Two electrons in an elliptic quantum dot in a magnetic field

Two electrons in a trap with frequencies 1 and 2.5, and a magnetic field of cyclotron frequency 1, have the relative Hamiltonian H = p² + ¼[1.25x² + 6.5y²] − 0.5L + λ/r on ℝ², in oscillator units, with λ = 2 and L the angular momentum. E₁ ≤ E₂ ≤ … are its triplet levels that are odd under inversion.

Bounds, including ρ, are rounded outwards (lower ones down, upper ones up), and the starting bound on E₆ is lowered by a further 0.001. Gaps come from the printed numbers.

At λ = 0 the modes have frequencies ½[√(3.5² + 1²) ∓ √(1.5² + 1²)], so the levels 0.918640(i + ½) + 2.721415(j + ½), with i + j odd, begin with 2.7387 at (1, 0), 4.5414 at (0, 1), 4.5759 at (3, 0), 6.3787 at (2, 1), 6.4132 at (5, 0) and 8.1815 at (1, 2). The tangent 2/r ≥ 3/2.05 − r²/2.05³ takes 0.4643 off each squared trap frequency, leaving modes 0.6717 and 2.6211. So E₁ ≥ 3.781 from 1.4634 + 1.5 × 0.6717 + 0.5 × 2.6211 and E₂ ≥ 5.124 from 1.4634 + 3.5 × 0.6717 + 0.5 × 2.6211.

Trial functions are rᵏ exp(ilθ) exp(−0.425r²), with θ the angle from the x axis and |l| ≤ k ≤ D. H sends rᵏ to (l² − k²)rᵏ⁻² + λrᵏ⁻¹ + (1.7k + 1.7 − 0.5l)rᵏ + (0.9025 − 1.3125 cos²θ)rᵏ⁺², and between l = −1, 1 and 3, cos²θ has diagonal 1/2, 1/2, 1/2 and couplings 1/4 and 1/4.

Levels rise with λ, and if Eₙ₊₁ ≥ ρ, a state with mean η < ρ and variance σ² proves Eₙ ≥ η − σ²/(ρ − η). So start from E₆ ≥ 8.18, and raise λ while the Ritz value of E₅ (D = 28) stays under that.
λ | Ritz values just below η | η − σ²/(ρ − η) | from here on
2 | 4.02, 5.63, 6.14, 7.32 | 7.4664 − (9.3×10⁻⁸)/(8.18 − 7.4664) | E₅ ≥ 7.466
2 | 4.02, 5.63, 6.14 | 7.3185 − (1.0×10⁻⁶)/(7.466 − 7.3185) | E₄ ≥ 7.318

At λ = 2, take ρ = 7.318. On the lowest three Ritz vectors, each negative eigenvalue μ of H − ρ against (H − ρ)² gives one of Lehmann's lower bounds ρ + 1/μ, from E₃ down. E₁'s gap is relative to its Coulomb shift 1.29.
D | functions | E₃ | E₂ | E₁ | σ² for E₁ | gap | time
4 | 12 | [5.95, 6.47] | [4.45, 6.19] | [3.30, 4.13] | 0.44 | 64% | 10 ms
6 | 24 | [6.101, 6.144] | [5.16, 5.90] | [3.983, 4.044] | 0.12 | 4.7% | 20 ms
8 | 40 | [6.1307, 6.1376] | [5.43, 5.71] | [4.017, 4.028] | 0.028 | 0.85% | 30 ms
12 | 84 | [6.13577, 6.13637] | [5.616, 5.638] | [4.02379, 4.02406] | 0.00083 | 0.021% | 50 ms
16 | 144 | [6.136259, 6.136297] | [5.63374, 5.63456] | [4.0239869, 4.0239919] | 1.6×10⁻⁵ | 0.00039% | 80 ms
24 | 312 | [6.136293549, 6.136293580] | [5.63446877, 5.63446916] | [4.023991008, 4.023991010] | 3.2×10⁻⁹ | 1.6×10⁻⁷% | 0.23 s
For E₁ alone, ρ = 5.124 would have served too. E₁'s trial state has weights 0.0005, 0.0123, 0.1954, 0.6128, 0.1514, 0.0240, 0.0032, 0.0004 in l = −5, −3, −1, 1, 3, 5, 7, 9, and under 0.0001 in each other l.